Moment hierarchy for the spin-1/2 XXZ model on an eight-coordinated cubic net, Δ = 1.5

Spins 1/2 with Pauli matrices X, Y, Z sit on an infinite eight-coordinated cubic net. Its 3D cell has six sites (A1 to A6), and A2(−1,0,0) is A2 shifted by (−1,0,0) cells. Each cell's 24 bonds are equivalent, with J = 1: A1–A2, A1–A2(−1,0,0), A1–A3, A1–A3(0,0,−1), A1–A5(0,1,0), A1–A5(−1,0,−1), A1–A6, A1–A6(0,1,0), A2–A3(1,0,0), A2–A3(1,1,0), A2–A4, A2–A4(0,0,−1), A2–A6, A2–A6(1,1,1), A3–A4, A3–A4(−1,−1,−1), A3–A5, A3–A5(−1,0,0), A4–A5, A4–A5(0,1,0), A4–A6(0,1,1), A4–A6(1,1,1), A5–A6, A5–A6(0,0,1).
H = Σ J (XᵢXⱼ + YᵢYⱼ + Δ ZᵢZⱼ) counts each bond once, with Δ = 1.5. Bound the ground-state energy per site, e.

Bounds and proved ranges are rounded outwards (lower ends down, upper ends up). Gaps and percentages come from the printed numbers.

Let t be the mean of ⟨XX + YY⟩ over the bonds and z that of ⟨ZZ⟩ over the bonds. Then e = 4t + 6z. Averaged over spin rotations about z, a bond has ⟨XX⟩ = ⟨YY⟩ = t/2. Squares give a first bound. Products are symmetrized, so that anticommuting strings cancel, and a string outside H is bounded by ±1.
Call A1 site 0 and A2, A3, A6, A2(−1,0,0), A3(0,0,−1), A5(0,1,0), A6(0,1,0), A5(−1,0,−1) sites 1 to 8, with T₁ = X₀X₁+X₀X₂+X₀X₃+X₀X₄+X₀X₅+X₀X₆+X₀X₇+X₀X₈+Y₀Y₁+Y₀Y₂+Y₀Y₃+Y₀Y₄+Y₀Y₅+Y₀Y₆+Y₀Y₇+Y₀Y₈ and T₂ = Z₀Z₁+Z₀Z₂+Z₀Z₃+Z₀Z₄+Z₀Z₅+Z₀Z₆+Z₀Z₇+Z₀Z₈. For V = 10.94 + 0.71 T₁ + T₂,
  0 ≤ V² = 119.6836 + 15.5348 T₁ + 21.88 T₂ + 0.5041 T₁² + 1.42 T₁T₂ + T₂².
On average T₁ = 8t, T₂ = 8z, T₁² ≤ 112 + 8t − 16z, T₁T₂ = −8t and T₂² ≤ 56 + 8z, so 116.9512 t + 174.9744 z ≥ −232.1428.
Multiplying by 0.0342 gives e ≥ −7.93929 + R, with the remainder R = 0.00027 t + 0.01588 z (rounded away from zero). Since t ≥ −2 and z ≥ −1, R ≥ −0.01642. So e ≥ −7.9558.

Any state bounds e from above. These repeat a unit along the given cell vectors, perhaps with commuting or disjoint gates on top, so that interval arithmetic can evaluate them on the infinite lattice.
optimized unit | repeated by | e ≤
six unentangled spins | (1,0,0) (0,1,0) (0,0,1) | −2.5333
six spins with 24 commuting gates exp(−iθSᶻSᶻ), one a bond, in local axes | (1,0,0) (0,1,0) (0,0,1) | −3.0405
one 16-site and one 8-site cluster | (1,2,1) (1,1,−1) (1,0,1) | −2.8306
one 12-site cluster joined by three 4-site gates | (1,1,2) (1,0,0) (0,1,0) | −2.9789

The matrix ⟨P†Q⟩ over any list of operators is positive semidefinite in every state. A ground state averaged over symmetries keeps its energy, so entries can be equated under translations and 24 point operations, and many vanish or coincide by spin symmetries and time reversal. Optimizing over the remaining entries, or moments, is a semidefinite program, whose dual certificate is verified in interval arithmetic. The list is centred on A1, with 1 included, and reach is the sum of an operator's sites' distances from the centre, in bonds. For example, with A1, A2, A3, A6 as sites 0 to 3, the matrix's real part includes
P \ Q | X₀ | X₁ | X₂ | iZ₀Y₂ | iZ₀Y₃
X₀ | 1 | (1/2)t | (1/2)t | (1/2)t | (1/2)t
X₁ | (1/2)t | 1 | ⟨X₁X₂⟩ | 0 | 0
X₂ | (1/2)t | ⟨X₁X₂⟩ | 1 | −z | 0
iZ₀Y₂ | (1/2)t | 0 | −z | 1 | ⟨Y₂Y₃⟩
iZ₀Y₃ | (1/2)t | 0 | 0 | ⟨Y₂Y₃⟩ | 1

rung | operators added (how many) | moments | e ≥ | relative gap to −3.0405 | uncertified t, z | seconds
1 | X, Y, Z to reach 1 (27); H's own bond strings to reach 1 (24) | 12 | −4.5023 | 48% | −0.57, −0.37 | <0.1
2 | X, Y, Z to reach 4 (717); H's own bond strings to reach 3 (180) | 1197 | −4.4691 | 47% | −0.62, −0.33 | 3
3 | other Pauli strings on bonds to reach 2 (72) | 1244 | −3.8681 | 27% | −0.47, −0.33 | 6
4 | H's own bond strings to reach 4 (300); other Pauli strings on bonds to reach 4 (600) | 3474 | −3.8526 | 27% | −0.46, −0.33 | 33
Here and below, a list inherits the bound of any list that it contains, where that is higher than its own solve gave.

Starting from rung 3's −3.8681, each group of operators is either dropped or extended by one shell, and the extensions' gains were used to choose rung 4:
operators | e ≥ if dropped | next reach (how many) | moments | e ≥ if extended
X, Y, Z | −4.4691 | not run | – | –
H's own bond strings | −3.8768 | 4 (300) | 1872 | −3.8681
other Pauli strings on bonds | −4.4691 | 3 (360) | 2091 | −3.8554
Of the extensions that were run, that of other Pauli strings on bonds gains most, 0.0127 or 1.5% of that rung's gap.

Rung 4 raises the −7.9558 worked out above to −3.8526, with a separate certificate that isn't printed. So −3.8526 ≤ e ≤ −3.0405, which is 0.5072 to 1.3193 below the unentangled state's −2.5333. Diagonalizing 12 sites with periods (1,1,0) (1,0,1) (0,1,1) gives an uncertified −3.5261. Minimizing and maximizing a mean under rung 3 and e ≤ −3.0405 bounds it too.
symmetry-averaged mean | rung 4, uncertified | best trial state | proved range
t | −0.463 | −0.360 | −0.599 to −0.260
z | −0.333 | −0.267 | −0.334 to −0.130
XX on A1–A4 (2 steps) | 0.130 | not run | −0.395 to 0.742
XX on A1–A5 (2 steps) | 0.072 | not run | −0.355 to 0.441
XX on A1–A2(0,0,1) (3 steps) | −0.018 | not run | −0.520 to 0.443
XX on A1–A2(0,0,−1) (3 steps) | −0.035 | not run | −0.359 to 0.521
XX on A1–A2(1,1,0) (4 steps) | 0.060 | not run | not run

At other values of Δ, rung 3 and a state with commuting gates, its repeating unit and angles chosen afresh for each row, give these bounds, beside the rung's uncertified means:
Δ | e ≥ | e ≤ | relative gap | t | z | XX on A1–A4
0 | −2.3941 | −2.0751 | 15% | −0.60 | −0.20 | 0.15
0.5 | −2.7882 | −2.2659 | 23% | −0.60 | −0.20 | 0.15
1 | −3.2446 | −2.5281 | 28% | −0.54 | −0.27 | 0.15
2 | −4.5348 | −3.5906 | 26% | −0.47 | −0.33 | 0.12
2.5 | −5.2015 | −4.1667 | 25% | −0.47 | −0.33 | 0.12
3.5 | −6.5348 | −5.3690 | 22% | −0.47 | −0.33 | 0.12